Frustrating spins 1 on a triakis tetrahedron

All 8 sites have spin s = 1. H = Σ J Sᵢ·Sⱼ over 18 bonds:
J = 1 on 1–2, 1–4, 1–7, 2–3, 2–8, 3–4, 3–6, 4–5, 5–6, 5–7, 6–8, 7–8
J = x on 2–4, 2–6, 2–7, 4–6, 4–7, 6–7
As x rises from 0, bound the first point x* at which the ground state's total spin changes.

Bounds are rounded outwards (lower ones down, upper ones up), and the intercepts and slopes of the states' lines are rounded up. Percentages come from the printed bounds.

Write H = A + xB. For x ≤ 0, Lieb–Mattis applies to the sublattices {1,3,5,8} and {2,4,6,7}, of spins 4×1 = 4 and 4×1 = 4, so S = 0. Let E be the lowest energy with S = 0, and F that of the other 8 sectors. Certified diagonalization (<0.1 s) gives, at x = 0:
S | multiplets | energy ≥ | slope ⟨B⟩ ≤
0 | 91 | −15.579 | 5.654
1 | 232 | −14.797 | 5.670
2 | 280 | −13.236 | 5.702
3 | 238 | −10.900 | 5.748
The 5 sectors left out have energy ≥ −7.795.

Split B into solvable pieces, with S(…) summing spins:
  0.5 S(2,4,6,7)² ≥ 0
Subtract the squares' s(s+1) terms, 2×2 = 4. So B ≥ −4. By Weyl, F ≥ −14.797 − 4x while E's state at x = 0 gives E ≤ −15.578 + 5.654x, so x* ≥ 0.781/9.654 ≥ 0.0808.

E and F are concave, so they lie above their chords and below their states' lines ⟨A⟩ + x⟨B⟩. The spin holds while one of E's lines is under F's chords, and has changed once one of F's lines is under E's chords. A coarse scan first finds the spin changed at x = 1, so start there.
x = 1: E ≥ −10.496 with line −13.851 + 3.357x, and F ≥ −10.594 (S = 1) with line −11.215 + 0.623x.
  −15.578 + 5.654x minus F's chord is −0.781 at 0 and 0.67 at 1, so x* ≥ 1×0.781/1.451 ≥ 0.53.
  −11.215 + 0.623x minus E's chord is 4.364 at 0 and −0.096 at 1, so x* ≤ 1×4.364/4.46 ≤ 0.98.
x = 0.8: E ≥ −11.32 with line −15.038 + 4.648x, and F ≥ −10.765 (S = 1) with line −11.611 + 1.058x.
  [0, 0.8] is safe: at worst, where two of E's lines meet at 0.54/1.006, −12.543 < −12.092.
  −13.851 + 3.357x minus F's chord is −0.4004 at 0.8 and 0.1 at 1, so x* ≥ 0.8 + 0.2×0.4004/0.5004 ≥ 0.960.
  −11.215 + 0.623x minus E's chord is 0.6034 at 0.8 and −0.096 at 1, so x* ≤ 0.8 + 0.2×0.6034/0.6994 ≤ 0.973.
x = 0.98: E ≥ −10.5646 with line −14.0586 + 3.5655x, and F ≥ −10.6061 (S = 1) with line −11.2701 + 0.6777x.
  −14.0586 + 3.5655x minus F's chord is −0.4412 at 0.8 and 0.04169 at 0.98, so x* ≥ 0.8 + 0.18×0.4412/0.48289 ≥ 0.9644.
  −11.2701 + 0.6777x minus E's chord is 0.59206 at 0.8 and −0.041354 at 0.98, so x* ≤ 0.8 + 0.18×0.59206/0.633414 ≤ 0.9683.
x = 0.966: E ≥ −10.6154 with line −14.1864 + 3.6968x, and F ≥ −10.6158 (S = 1) with line −11.3058 + 0.7144x.
  −14.1864 + 3.6968x minus F's chord is −0.46396 at 0.8 and 0.0005088 at 0.966, so x* ≥ 0.8 + 0.166×0.46396/0.4644688 ≥ 0.9658.
  −11.3058 + 0.7144x minus E's chord is 0.58572 at 0.8 and −0.0002896 at 0.966, so x* ≤ 0.8 + 0.166×0.58572/0.5860096 ≤ 0.9660.

So 0.9658 ≤ x* ≤ 0.9660. The width is 0.021% of the lower end, and Weyl's bound reached 8.4% of that end. Classical spins start to cant near 0.667. Further diagonalization finds a ground state with S = 1 at x = 0.968, 1 and 1.5; S = 0 at x = 2, 3, 5 and 10.